Magnetization steps of spins 3/2 on a triangular prism with all its sides capped

All 9 sites have spin s = 3/2. H = Σ J Sᵢ·Sⱼ over 21 bonds:
J = 1 on 1–2, 1–3, 1–4, 1–7, 1–9, 2–3, 2–5, 2–7, 2–8, 3–6, 3–8, 3–9, 4–5, 4–6, 4–7, 4–9, 5–6, 5–7, 5–8, 6–8, 6–9
Bound the lowest energy E(S) of each total spin. With M the total Sᶻ, which M are provably the ground state's in H − hM?

Bounds on E(S) are rounded outwards (lower ones down, upper ones up). Gaps, steps and percentages come from the printed numbers.

The polarized state has E(27/2) = 21×2.25 = 47.25. A magnon Σ uᵢS⁻ᵢ lowers this by ε if εuᵢ = Σⱼ J sⱼ(uᵢ − uⱼ). Here Σⱼ J sⱼ is 7.5 on {1…6} and 6 on {7,8,9}, which leads to ε(ε − 9/2)²(ε − 6)(ε − 9)³(ε − 21/2)² = 0. The largest ε is 10.5 (2-fold). With each spin split into 2s spins 1/2, magnons are bosons whose hard cores and SᶻSᶻ repulsion (J > 0) only raise the energy, so E(27/2 − k) ≥ 47.25 − 10.5k, and ε is the saturation field. A mode with this ε has u = 1 on {1,5} and −1 on {2,4}, and 0 elsewhere.

For S = 9/2, split H − 3M into solvable pieces, whose minima add up to a lower bound. S(A) sums the spins on the sites A. M′ is a piece's own M:
  0.25 S(1,2,3)² is least at spin 1/2: 0.25×0.75 = 0.1875; likewise S(4,5,6)²
  0.25 S(1,2,7)² − 0.75M′ is least at spin 1/2: 0.25×0.75 − 0.75×(1/2) = −0.1875; likewise S(1,3,9)², S(2,3,8)², S(4,5,7)², S(4,6,9)² and S(5,6,8)²
  0.25 S(1,4,7)² − 0.75M′ is least at spin 1/2: 0.25×0.75 − 0.75×(1/2) = −0.1875; likewise S(1,4,9)², S(2,5,7)², S(2,5,8)², S(3,6,8)² and S(3,6,9)²
Bonds in several pieces get their full J: 2×0.5 = 1 on 1–2, 1–4, 1–7 (and bonds equivalent by symmetry). The pieces' fields total 4×0.75 = 3 on every site. Subtract the squares' s(s+1) terms, 39.375. The sum is 2×0.1875 − 6×0.1875 − 6×0.1875 − 39.375 = −41.25, so at M = S, E(S) ≥ −41.25 + 3S.

A moment bound minimizes ⟨H⟩ requiring only ⟨O†O⟩ ≥ 0 for spin polynomials O of a given degree (at degree 3, scalars and vectors on connected sites), and that S² acts as S(S+1) in the moments used. From degree 2 it also uses two facts about a sector's lowest state: ⟨[H, Sᵢ·Sⱼ×Sₖ]⟩ = 0, and ⟨[O, [H, O]]⟩ ≥ 0 for O = Σ c Sᵢ·Sⱼ. At S = 9/2 the sizes are 6 (<0.1 s), 80 (<0.1 s) and 670 (1 s) moments. Certified bounds on E(S), with the pieces retuned for each S:
S | multiplets | magnons ≥ | pieces ≥ | degree 1 ≥ | degree 2 ≥ | degree 3 ≥ | trial ≤
25/2 | 8 | 36.750 | 36.000 | 26.797 | 36.489 | 36.749 | 36.750
23/2 | 36 | 26.250 | 24.750 | 17.349 | 26.584 | 26.899 | 27.038
21/2 | 120 | 15.750 | 14.175 | 8.735 | 17.531 | 17.926 | 18.086
19/2 | 321 | 5.250 | 5.250 | 0.954 | 9.320 | 9.779 | 10.022
17/2 | 720 | −5.250 | −3.000 | −5.993 | 1.949 | 2.451 | 2.724
15/2 | 1392 | −15.750 | −11.250 | −12.106 | −4.579 | −4.060 | −3.803
13/2 | 2352 | −26.250 | −17.000 | −17.386 | −10.258 | −9.750 | −9.467
11/2 | 3501 | −36.750 | −22.750 | −21.831 | −15.080 | −14.603 | −14.389
9/2 | 4600 | −47.250 | −27.750 | −25.442 | −19.040 | −18.579 | −18.447
7/2 | 5300 | −57.750 | −30.750 | −28.218 | −22.088 | −21.557 | −21.270
5/2 | 5256 | −68.250 | −33.750 | −30.156 | −24.245 | −23.670 | −23.319
3/2 | 4269 | −78.750 | −36.750 | −31.251 | −25.558 | −24.968 | −24.637
1/2 | 2400 | −89.250 | −36.750 | −31.464 | −26.025 | −25.442 | −25.100

Relative to the spectrum's width, about 47.25 + 25.1 = 72.35, the worst gaps to the trial energies are 89% for magnons (at S = 1/2), 17% for pieces (at S = 3/2), 14% for degree 1 (at S = 25/2), 1.3% for degree 2 (at S = 5/2) and 0.49% for degree 3 (at S = 5/2).

M = S is lowest wherever its trial energy − hS is below the lower bound − hS′ of every other spin S′. That proves these steps below saturation:
  M = 1/2 between h = 0 and −24.968 + 25.1 = 0.132
  M = 3/2 between h = −24.637 + 25.442 = 0.805 and −23.67 + 24.637 = 0.967
  M = 5/2 between h = −23.319 + 24.968 = 1.649 and −21.557 + 23.319 = 1.762
  M = 7/2 between h = −21.27 + 23.67 = 2.4 and −18.579 + 21.27 = 2.691
  M = 9/2 between h = −18.447 + 21.557 = 3.11 and −14.603 + 18.447 = 3.844
  M = 11/2 between h = −14.389 + 18.579 = 4.19 and −9.75 + 14.389 = 4.639
  M = 13/2 between h = −9.467 + 14.603 = 5.136 and −4.06 + 9.467 = 5.407
  M = 15/2 between h = −3.803 + 9.75 = 5.947 and 2.451 + 3.803 = 6.254
  M = 17/2 between h = 2.724 + 4.06 = 6.784 and 9.779 − 2.724 = 7.055
  M = 19/2 between h = 10.022 − 2.451 = 7.571 and 17.926 − 10.022 = 7.904
  M = 21/2 between h = 18.086 − 9.779 = 8.307 and 26.899 − 18.086 = 8.813
  M = 23/2 between h = 27.038 − 17.926 = 9.112 and 36.75 − 27.038 = 9.712
  M = 25/2 between h = 36.75 − 26.899 = 9.851 and 47.25 − 36.75 = 10.5
The widest of these, at 1/3 of the full M, spans 7.0% of the saturation field.